A moment hierarchy for spins 1 on a 12-site fragment of the face-centred cubic lattice

All 12 sites have spin s = 1. H = Σ J Sᵢ·Sⱼ over 23 bonds:
J = 1 on 1–2, 1–3, 1–4, 1–5, 1–6, 2–4, 2–6, 3–5, 3–6, 4–6, 5–6, 6–7, 7–8, 7–9, 7–10, 7–11, 7–12, 8–10, 8–12, 9–11, 9–12, 10–12, 11–12
It has 531,441 states and 128 site symmetries. Enclose its ground-state energy E₀.

Bounds are rounded outwards (lower ones down, upper ones up). Gaps and percentages come from the printed bounds.

Luttinger–Tisza. As a matrix, J + diag(μ) ⪰ 0 for μ = 3 on {1,12}, 1 on {2,3,4,5,8,9,10,11} and 4 on {6,7}. Then H + ½Σ μSᵢ² is a sum of squares, and E₀ ≥ −½Σ μ s(s+1) = −½(2×3×2 + 8×1×2 + 2×4×2) ≥ −22.000. With s² instead, unentangled states have ⟨H⟩ ≥ −11.000.

Or split H into solvable pieces and their symmetry images, and add up the minima. S(A) sums the spins on the sites A:
  0.5 S₆·S(2,3,4,5,7) ≥ −0.5×1×(5 + 1) = −3; likewise S₇·S(6,8,9,10,11)
  0.25 S(1,2,4,6)² ≥ 0; likewise S(1,3,5,6)², S(7,8,10,12)² and S(7,9,11,12)²
  0.25 S(1,2,4)² ≥ 0; likewise S(1,3,5)², S(8,10,12)² and S(9,11,12)²
Pairs in several pieces get their full J: 2×0.5 = 1 on 1–2, 1–6, 2–4, 2–6, 6–7 (and pairs equivalent by symmetry). Subtract the squares' s(s+1) terms, 7×2 = 14. So E₀ ≥ −2×3 − 14 = −20. Luttinger–Tisza's optimum would make 0.5 S₆·S(2,3,4,5,7) ≈ −5.0, below its minimum.

From above, couple spins of sizes a and b to c (a ⊗ b → c), step by step. In a coupled state Sᵢ acts as gᵢS(A) (projection theorem), with g = 1 at first. Joining A to B adds the energy K times the product S(A)·S(B), where K = Σ J gᵢgⱼ over the bonds between them:
  Align S(2,3,4,5) to 4: g = 1/4, inner bonds 2×1×1 = 2.
  Align S(8,9,10,11) to 4: g = 1/4, inner bonds 2×1×1 = 2.
  S₁ with S(2,3,4,5), 1 ⊗ 4 → 3: product (12 − 2 − 20)/2 = −5, K = 4×1×(1/4) = 1, energy −5; g scales by (2 − 5)/12 = −1/4 and 5/4.
  S(1…5) with S₇, 3 ⊗ 1 → 4: product (20 − 12 − 2)/2 = 3, K = 0, energy 0; g scales by (12 + 3)/20 = 3/4 and 1/4.
  S(8,9,10,11) with S₁₂, 4 ⊗ 1 → 3: product (12 − 20 − 2)/2 = −5, K = 4×1×(1/4) = 1, energy −5; g scales by (20 − 5)/12 = 5/4 and −1/4.
  S₆ with S(8…12), 1 ⊗ 3 → 4: product (20 − 2 − 12)/2 = 3, K = 0, energy 0; g scales by (2 + 3)/20 = 1/4 and 3/4.
  S(1…5,7) with S(6,8…12), 4 ⊗ 4 → 0: product (0 − 20 − 20)/2 = −20, K = 2×1×(−3/16)×(1/4) + 8×1×(15/64)×(1/4) + 1×(1/4)×(1/4) = 0.4375, energy −8.75.
So E₀ ≤ 2×2 − 2×5 − 8.75 = −14.75, with S = 0.

Matrix-product states of spin 0 keeping 10, 13 and 9 multiplets (0.7 s) certify E₀ ≤ −14.795, −14.855 and −14.855. From below, minimize ⟨H⟩ over moments that obey ⟨O†O⟩ ≥ 0 for O in a growing span of operators, and two commutator conditions that any ground state meets. Quadratics are Sᵢ·Sⱼ, Sᵢ×Sⱼ and the symmetric traceless tensors SᵢᵃSⱼᵇ (also with i = j). Gaps are relative to the best trial energy, −14.855:
  the identity and the 12 spins, which is Luttinger–Tisza with the best μ (11 moments, <0.1 s): E₀ ≥ −22.000, gap 48%
  + quadratics on the 23 bonds (91 moments, <0.1 s): E₀ ≥ −15.560, gap 4.7%
  + quadratics on 41 pairs within distance 2 (139 moments, 0.1 s): E₀ ≥ −15.448, gap 4.0%
  + quadratics on all 66 pairs (159 moments, 0.2 s): E₀ ≥ −15.447, gap 4.0%
  + ⟨[H, Sᵢ·Sⱼ×Sₖ]⟩ = 0 (159 moments, 0.1 s): E₀ ≥ −15.446, gap 4.0%
  + ⟨[O†, [H, O]]⟩ ≥ 0 (159 moments, 0.6 s): E₀ ≥ −15.439, gap 3.9%
  + Sᵢ(Sⱼ·Sₖ) and Sᵢ·Sⱼ×Sₖ on connected sites (572 moments, 1 s): E₀ ≥ −14.941, gap 0.58%
So −1.2451 ≤ E₀/12 ≤ −1.2379. Entanglement gains at least −11 + 14.855 = 3.855, and the enclosure's width, 0.086, is 2.2% of that.

The quadratics gain 6.553 in reaching −15.447. That bound falls to −15.998 (8% of the gain lost) without Sᵢ·Sⱼ, falls to −18.370 (45% of the gain lost) without Sᵢ×Sⱼ and falls to −15.467 (under 1% of the gain lost) without the tensors.

Uncertified mean ⟨Sᵢ·Sⱼ⟩ in the last relaxation (trial state in brackets), for 41 of the 66 pairs:
  distance 1: −1.059 (−1.250) on 8 pairs like 1–2, 0.955 (0.979) on 2 pairs like 1–6, 0.211 (1.000) on 4 pairs like 2–4, −1.022 (−1.224) on 8 pairs like 2–6, −1.046 (−1.021) on 6–7
  distance 2: −0.662 (−0.735) on 2 pairs like 1–7, 0.634 (1.000) on 8 pairs like 2–3
  distance 3: 0.635 (0.861) on 8 pairs like 1–8
The pieces' gap of 35% arises as the trial state's unrounded correlations give 0.5 S₆·S(2,3,4,5,7) ≈ −2.96 against −3, 0.25 S(1,2,4,6)² ≈ 0.52 against 0 and 0.25 S(1,2,4)² ≈ 0.75 against 0.

With ⟨H⟩ at most the trial energy, quadratics and commutators certify that in any ground state ⟨Sᵢ·Sⱼ⟩, averaged over the 4 pairs like 2–4, is in [−0.948, 1], which leaves its sign open. Likewise S(S+1) ≤ 9.5, so the total spin is at most 2.